Ground-state bootstrap of an anharmonic well in a magnetic field

A spinless particle of unit mass and charge moves in ℝ², with ħ = 1, in a uniform field B = 1 across the plane. H = ½(p − A)² + V, with A = ½B(−y, x) and
  V = 0.5(x² + y²) + 0.5(x²y − y³/3) + 0.1(x² + y²)².
Bound the ground energy E₀ on both sides.

Bounds, including those on V and trial energies, are rounded outwards (lower ones down, upper ones up). Widths and growth factors come from the printed numbers.

Expanded,
  H = 0.5p_x² + 0.5p_y² − 0.5xp_y + 0.5yp_x + 0.1x⁴ + 0.2x²y² + 0.1y⁴ + 0.5x²y − (1/6)y³ + 0.625x² + 0.625y².
Means are averaged over the symmetry x → −x with complex conjugation. The equations of motion are
  i[H, x] = p_x + 0.5y
  i[H, y] = p_y − 0.5x
  i[H, p_x] = 0.5p_y − 0.4x³ − 0.4xy² − xy − 1.25x
  i[H, p_y] = −0.5p_x − 0.4x²y − 0.4y³ − 0.5x² + 0.5y² − 1.25y
and stationarity gives
  O = x: ⟨p_x⟩ + 0.5⟨y⟩ = 0
  O = p_y: −0.5⟨p_x⟩ − 0.4⟨x²y⟩ − 0.4⟨y³⟩ − 0.5⟨x²⟩ + 0.5⟨y²⟩ − 1.25⟨y⟩ = 0
  O = xy: ⟨xp_y⟩ + ⟨yp_x⟩ − 0.5⟨x²⟩ + 0.5⟨y²⟩ = 0
  O = xp_x: ⟨p_x²⟩ + 0.5⟨xp_y⟩ + 0.5⟨yp_x⟩ − 0.4⟨x⁴⟩ − 0.4⟨x²y²⟩ − ⟨x²y⟩ − 1.25⟨x²⟩ = 0
  O = yp_y: ⟨p_y²⟩ − 0.5⟨xp_y⟩ − 0.5⟨yp_x⟩ − 0.4⟨x²y²⟩ − 0.4⟨y⁴⟩ − 0.5⟨x²y⟩ + 0.5⟨y³⟩ − 1.25⟨y²⟩ = 0
No operator lowers the ground energy, so ⟨O†[H, O]⟩ ≥ 0:
  O = x − iy: −⟨xp_y⟩ + ⟨yp_x⟩ + 0.5⟨x²⟩ + 0.5⟨y²⟩ + 1 ≥ 0
  O = p_x + ip_y: −0.5⟨p_x²⟩ − 0.5⟨p_y²⟩ + 0.4⟨x³p_y⟩ − 0.4⟨x²yp_x⟩ + 0.4⟨xy²p_y⟩ − 0.4⟨y³p_x⟩ − 0.5⟨x²p_x⟩ + ⟨xyp_y⟩ + 0.5⟨y²p_x⟩ + 1.25⟨xp_y⟩ − 1.25⟨yp_x⟩ + 0.8⟨x²⟩ + 0.8⟨y²⟩ + 1.25 ≥ 0
  O = p_x − ip_y: 0.5⟨p_x²⟩ + 0.5⟨p_y²⟩ − 0.4⟨x³p_y⟩ + 0.4⟨x²yp_x⟩ − 0.4⟨xy²p_y⟩ + 0.4⟨y³p_x⟩ + 0.5⟨x²p_x⟩ − ⟨xyp_y⟩ − 0.5⟨y²p_x⟩ − 1.25⟨xp_y⟩ + 1.25⟨yp_x⟩ + 0.8⟨x²⟩ + 0.8⟨y²⟩ + 1.25 ≥ 0
  O = p_x − ix: −⟨p_x²⟩ + 0.5⟨xp_y⟩ − 0.5⟨yp_x⟩ − 0.4⟨x⁴⟩ − 0.4⟨x²y²⟩ − ⟨x²y⟩ − 0.65⟨x²⟩ + 0.2⟨y²⟩ + 0.5⟨y⟩ + 1.125 ≥ 0
  O = p_y − iy: −⟨p_y²⟩ + 0.5⟨xp_y⟩ − 0.5⟨yp_x⟩ − 0.4⟨x²y²⟩ − 0.4⟨y⁴⟩ − 0.5⟨x²y⟩ + 0.5⟨y³⟩ + 0.2⟨x²⟩ − 0.65⟨y²⟩ − 0.5⟨y⟩ + 1.125 ≥ 0
Products of x and p are Weyl-ordered.

The lowest Landau level and V ≥ −0.001, which a sum of squares proves, give E₀ ≥ 0.499. With mixed moments, H equals 1.174 + v†Gv, where the positive pivots of G's Gaussian elimination show that it is a sum of squares:
  v = (ip_y, p_x, y², ixy, x², y, ix, 1), G = [0.5, 0.202, −0.0671, 0, 0.0671, 0.619, −0.25, 0; 0.202, 0.5, 0, −0.134, 0, 0.25, −0.619, 0; −0.0671, 0, 0.1, −0.0087, 0.0745, −1/12, 0, −0.0715; 0, −0.134, −0.0087, 0.051, 0.0087, −0.0001, 0.167, 0; 0.0671, 0, 0.0745, 0.0087, 0.1, 0.083, 0, −0.0715; 0.619, 0.25, −1/12, −0.0001, 0.083, 0.768, −0.31, −0.0001; −0.25, −0.619, 0, 0.167, 0, −0.31, 0.768, 0; 0, 0, −0.0715, 0, −0.0715, −0.0001, 0, 0.064], pivots ≈ 0.50, 0.42, 0.089, 0.0081, 0.0078, 0.0017, 0.0013, 0.0054
So E₀ ≥ 1.174.

By themselves, squares O†O with O above weight 2 add nothing, since their leading terms can't cancel. They count in the rows that impose both ⟨O†O⟩ ≥ 0 and ⟨O†[H, O]⟩ ≥ 0. The weights are 1 for x and y and 2 for each momentum. The table has the least and greatest ⟨H⟩ that the constraints allow, for all O up to a weight, from exactly checked semidefinite duals. The width between them is relative to E₀ − min V ≈ 1.24.

constraints | free moments | lower | upper | width | seconds
squares only | 16 | 1.182 | none | — | 0.02
both, weight 2 | 12 | 1.182 | 1.42 | 0.19 | 0.04
both, weight 3 | 26 | 1.23667 | 1.2408 | 0.0033 | 0.1
both, weight 4 | 42 | 1.2373268 | 1.237341 | 1.1×10⁻⁵ | 0.5
both, weight 5 | 69 | 1.23732829 | 1.23732830 | 8.1×10⁻⁹ | 3

A trial state with 46 oscillator states a mode gives E₀ ≤ 1.23732830. With constraints left out at weight 3, each bound's distance from the opposite end of the best interval, [1.23732829, 1.23732830], grows by the factor in brackets:

restriction | lower | upper
momenta appear in no product | 1.2333 (×6.1) | 1.39 (×44)
no O above weight 2 mixes variables | 1.2336 (×5.7) | 1.267 (×8.5)
⟨O†[H, O]⟩ ≥ 0 only to weight 2, stationarity kept | 1.182 (×84) | 1.42 (×53)
⟨O†O⟩ only to weight 2 | 1.182 (×84) | 1.40 (×47)

With ⟨H⟩ at most the trial state's energy, the constraints bound other means, beside uncertified values.

mean of | certified at weight 3 | an optimum with squares only
L = xp_y − yp_x | [0.0047, 0.0072] | 0.0056
x² + y² | [0.7575, 0.7619] | 0.82
y | [−0.0015, 0.0014] | 0 within 10⁻⁴
x² − y² | [−0.0021, 0.0026] | 0 within 10⁻⁴
(x² + y²)² | [1.117, 1.142] | 0.67

The trial states (x + iy)ᵐ exp(−(x² + y²)/4v) have energies
  m = 0: 0.25/v + 1.25v + 0.8v² ≤ 1.248 at v = 0.37
  m = 1: 0.5/v − 0.5 + 2.5v + 2.4v² ≤ 2.098 at v = 0.35
At B = 0, weight 3 and a trial state put the ground energy in [1.1398, 1.1409], so the diamagnetic shift is in [0.09642, 0.09753]. In other fields, at weight 3:

B | E₀ | ⟨xp_y − yp_x⟩
0.5 | [1.1647, 1.1698] | [0.0015, 0.0052]
1.5 | [1.3494, 1.3526] | [0.0063, 0.0109]
2 | [1.4950, 1.4974] | [0.0078, 0.0127]